Completing the square for a quadratic-plus-quartic potential on the line

(a) A particle on the line has H = −d²/dx² + V with V = x⁴/4 + 2x² (ħ²/2m = 1). E₀ is its lowest energy. Bound E₀ from below by factorizing H, and from above by a trial state.
(b) E₀ is its lowest energy among odd states. The rest is as in (a).

Bounds are rounded outwards (lower ones down, upper ones up). Gaps, and the percentages by which bounds miss, come from the rounded numbers as printed.

(a) The ground state has no node, so work among even states. By symmetry all formulas are written for x > 0.

For real W(x), integrating ‖ψ′ + Wψ‖² by parts gives H = A†A + U, with A = d/dx + W and U = V + W′ − W² (W(0) = 0 leaves no boundary term). As A†A ≥ 0, E₀ ≥ inf U, and a number lies under U if the difference can be written with no negative term.

With W = ax, U = x⁴/4 + (2 − a²)x² + a, and inf U is largest near a = 1.47. For W = 3x/2,
  W′ = 3/2 and W² = 9x²/4
  U = x⁴/4 − x²/4 + 3/2
  U − 23/16 = x⁴/4 − x²/4 + 1/16 = (1/4)(x² − 1/2)² ≥ 0
so E₀ ≥ 23/16 = 1.4375.

With W = bx² + ax, U = (1/4 − b²)x⁴ − 2abx³ + (2 − a²)x² + 2bx + a, and inf U is largest near a = 1.47 and b = 0.0664. For W = 13x²/200 + 59x/40,
  W′ = 13x/100 + 59/40 and W² = 169x⁴/40000 + 767x³/4000 + 3481x²/1600
  U = 9831x⁴/40000 − 767x³/4000 − 281x²/1600 + 13x/100 + 59/40
  U − 22/15 = (x − 5/6)²(9831x²/40000 + 27x/125 + 3/250) + 3x³/1600 + 163x²/96000 ≥ 0
so E₀ ≥ 22/15 > 1.46666.

Upper bound. The mean energy of any trial state is at least E₀. The state ψ = e^(−ax²/2) has ⟨xⁿ⁺²⟩/⟨xⁿ⟩ = (n + 1)/(2a), and kinetic energy a/2. So ⟨H⟩ = a/2 + 3/(16a²) + 1/a, which has a minimum near a = 1.57, and a = 8/5 gives E₀ ≤ 4/5 + 75/1024 + 5/8 = 7671/5120 < 1.49825.

A more flexible state does better. Take ψ = (1 + 4x²/15)φ with φ = e^(−x²), so that ψ′/φ = −8x³/15 − 22x/15. Averaging over the normalized φ², ⟨xⁿ⁺²⟩/⟨xⁿ⟩ = (n + 1)/4, so ⟨x²⟩ = 1/4, ⟨x⁴⟩ = 3/16, ⟨x⁶⟩ = 15/64 and ⟨x⁸⟩ = 105/256. Then
  norm = ⟨16x⁴/225 + 8x²/15 + 1⟩ = 1/75 + 2/15 + 1 = 86/75
  kinetic = ⟨64x⁶/225 + 352x⁴/225 + 484x²/225⟩ = 1/15 + 22/75 + 121/225 = 202/225
  potential = ⟨4x⁸/225 + 62x⁶/225 + 79x⁴/60 + 2x²⟩ = 7/960 + 31/480 + 79/320 + 1/2 = 131/160
and E₀ ≤ (202/225 + 131/160)/(86/75) = 12359/8256 < 1.49698.

So 1.46666 ≤ E₀ ≤ 1.49698, a gap of 2.0% of the zero-point energy. Numerically (uncertified) E₀ ≈ 1.496923. On the same scale the lower bounds 1.43750 and 1.46666 miss it by 4.0% and 2.0%, and the upper bounds 1.49825 and 1.49698 by 0.089% and 0.0038%. In the numerical state, and for the last W, ⟨A†A⟩ makes up 2% of E₀ − 22/15 and ⟨U − 22/15⟩ the other 98%.

(b) Writing ψ = xf(|x|) makes f a radial function in 3 dimensions, with ∇²f = f″ + 2f′/x and weight x². Below, x stands for |x|.

For real W(x), integrating ‖f′ + Wf‖² by parts gives H = A†A + U, with A = d/dx + W and U = V + div W − W², where div W = W′ + 2W/x (it is enough to treat f that vanish near x = 0).

With W = ax, U = x⁴/4 + (2 − a²)x² + 3a, and inf U is largest near a = 1.57. For W = 8x/5,
  div W = 24/5 and W² = 64x²/25
  U = x⁴/4 − 14x²/25 + 24/5
  U − 2804/625 = x⁴/4 − 14x²/25 + 196/625 = (1/4)(x² − 28/25)² ≥ 0
so E₀ ≥ 2804/625 = 4.4864.

With W = bx² + ax, U = (1/4 − b²)x⁴ − 2abx³ + (2 − a²)x² + 4bx + 3a, and inf U is largest near a = 1.52 and b = 0.0860. For W = 2x²/25 + 38x/25,
  div W = 8x/25 + 114/25 and W² = 4x⁴/625 + 152x³/625 + 1444x²/625
  U = 609x⁴/2500 − 152x³/625 − 194x²/625 + 8x/25 + 114/25
  U − 114/25 = (609/2500)x²(x − 1)² + (61/250)x(x − 277/244)² + 1351x/244000 ≥ 0
so E₀ ≥ 114/25 = 4.56.

Upper bound. The state f = e^(−ax²/2) has ⟨xⁿ⁺²⟩/⟨xⁿ⟩ = (n + 3)/(2a), and kinetic energy 3a/2. So ⟨H⟩ = 3a/2 + 15/(16a²) + 3/a, which has a minimum near a = 1.66, and a = 5/3 gives E₀ ≤ 5/2 + 27/80 + 9/5 = 371/80 = 4.6375.

A more flexible state does better. Take f = (1 + 3x²/10)φ with φ = e^(−21x²/20), so that f′/φ = −63x³/100 − 3x/2. Averaging over the normalized φ², ⟨xⁿ⁺²⟩/⟨xⁿ⟩ = 5(n + 3)/21, so ⟨x²⟩ = 5/7, ⟨x⁴⟩ = 125/147, ⟨x⁶⟩ = 625/441 and ⟨x⁸⟩ = 3125/1029. Then
  norm = ⟨9x⁴/100 + 3x²/5 + 1⟩ = 15/196 + 3/7 + 1 = 295/196
  kinetic = ⟨3969x⁶/10000 + 189x⁴/100 + 9x²/4⟩ = 9/16 + 45/28 + 45/28 = 423/112
  potential = ⟨9x⁸/400 + 33x⁶/100 + 29x⁴/20 + 2x²⟩ = 375/5488 + 275/588 + 725/588 + 10/7 = 52645/16464
and E₀ ≤ (423/112 + 52645/16464)/(295/196) = 57413/12390 < 4.63382.

So 4.56000 ≤ E₀ ≤ 4.63382, a gap of 1.6% of the height above the bottom of the well. Numerically (uncertified) E₀ ≈ 4.633308. On the same scale the lower bounds 4.48640 and 4.56000 miss it by 3.2% and 1.6%, and the upper bounds 4.63750 and 4.63382 by 0.090% and 0.011%. In the numerical state, and for the last W, ⟨A†A⟩ makes up 4% of E₀ − 114/25 and ⟨U − 114/25⟩ the other 96%.